An exciton screened by a two-dimensional electron gas in a magnetic field

Static Thomas–Fermi screening with length r₀ = 10 gives v = 1/r − ∫₀^∞ e^(−t) dt/√(r² + 100t²). In excitonic units the relative motion in the continuum plane has H = −½∇² + V, with V = −v + 0.005r² for equal masses and zero pseudomomentum in a field B = 0.2. Enclose E, the lowest level with angular momentum m = 0.

Bounds are rounded outwards (lower ones down, upper ones up), and coefficients so as to raise the parabola. Gaps and percentages come from the printed numbers.

Near 0, v ≈ 1/r − 0.1 ln(11.23/r), and far out v ≈ 100/r³ − 90000/r⁵. Since V ≥ −1/r, the Coulomb level with no nodes, n = 1/2, gives E ≥ −1²/(2·0.5²) = −2. V is concave in r², so it lies below the parabola −1.075 + 0.3432r² that touches at r = 1.1. Its frequency is ω = √0.6864, so E ≤ −1.075 + ω ≤ −0.246.

The positive function ψ = (r + 0.48)^(−0.04656) exp(−1.903r) has
  Hψ/ψ = V − 1.8107045 + 1/r − 0.13710368/(r + 0.48) − 0.0243639168/(r + 0.48)².
Interval arithmetic shows that this exceeds −1.67 everywhere, so by Barta's theorem E does too.
Some values, each from the unrounded v:
r | r·v | V | parabola | Hψ/ψ
0.02 | 0.987 | −49.4 | −1.07 | −1.55
0.05 | 0.973 | −19.5 | −1.07 | −1.61
0.1 | 0.953 | −9.53 | −1.07 | −1.65
0.3 | 0.890 | −2.97 | −1.04 | −1.66
0.4 | 0.865 | −2.16 | −1.02 | −1.66
0.5 | 0.842 | −1.68 | −0.989 | −1.66
0.8 | 0.783 | −0.975 | −0.855 | −1.66
1 | 0.749 | −0.744 | −0.732 | −1.66
3 | 0.530 | −0.132 | 2.01 | −1.65

Temple's E ≥ ⟨H⟩ − variance/(ρ − ⟨H⟩) needs a floor ρ under all but one level of m = 0. Counting nodes in a staircase below V gives ρ = −0.01. The trial φ = exp(−2r) has Hφ = (−2)exp(−2r) + (V + 1/r)φ, so ⟨H⟩ ≈ 2.000 − 3.657 + 0.002 = −1.655, the first term being kinetic, with variance 0.00572. Subtracting 0.00572/1.65 gives E ≥ −1.659.

Lehmann's and Ritz's bounds from (1 + (α − 2)r)exp(−αr), with a geometric sequence of α chosen afresh in each row. The moments (uncertified) are Ritz's, and the variance is that of the mixture with the highest Temple bound. Gaps are relative to the last ⟨v⟩.
functions | first α | ratio | ⟨r⟩ | ⟨v⟩ | variance | lower | upper | gap/⟨v⟩ | seconds, given the α
1 | 2 | – | 0.500 | 3.66 | 0.0057 | −1.6588 | −1.6552 | 0.0010 | 0.07
2 | 2 | 1.5 | 0.514 | 3.57 | 2.8e-4 | −1.65662 | −1.65644 | 5.0e-5 | 0.03
3 | 2 | 1.5 | 0.514 | 3.57 | 2.7e-4 | −1.65656 | −1.65644 | 3.4e-5 | 0.03
5 | 2 | 1.5 | 0.515 | 3.57 | 4.8e-5 | −1.656472 | −1.656455 | 4.8e-6 | 0.04
8 | 2 | 1.5 | 0.515 | 3.57 | 1.1e-5 | −1.6564595 | −1.6564569 | 7.3e-7 | 0.07
12 | 0.9 | 1.5 | 0.515 | 3.57 | 6.9e-7 | −1.65645825 | −1.65645800 | 7.0e-8 | 0.1

So −1.65645825 ≤ E ≤ −1.65645800. Half of the variance comes from r < 0.14 with one function, and from r < 4.7 with 12. Relative to ⟨v⟩, the earlier lower bounds fall short of the best upper one by 9.6% (Coulomb) and 0.38% (Barta).

Varying r₀:
r₀ | parabola | lower | upper
3.5 | −0.064 | −1.3061 | −1.3059
7 | −0.188 | −1.5591 | −1.5590
10 | −0.246 | −1.6565 | −1.6564
14 | −0.294 | −1.7308 | −1.7307
28 | −0.368 | −1.8401 | −1.8400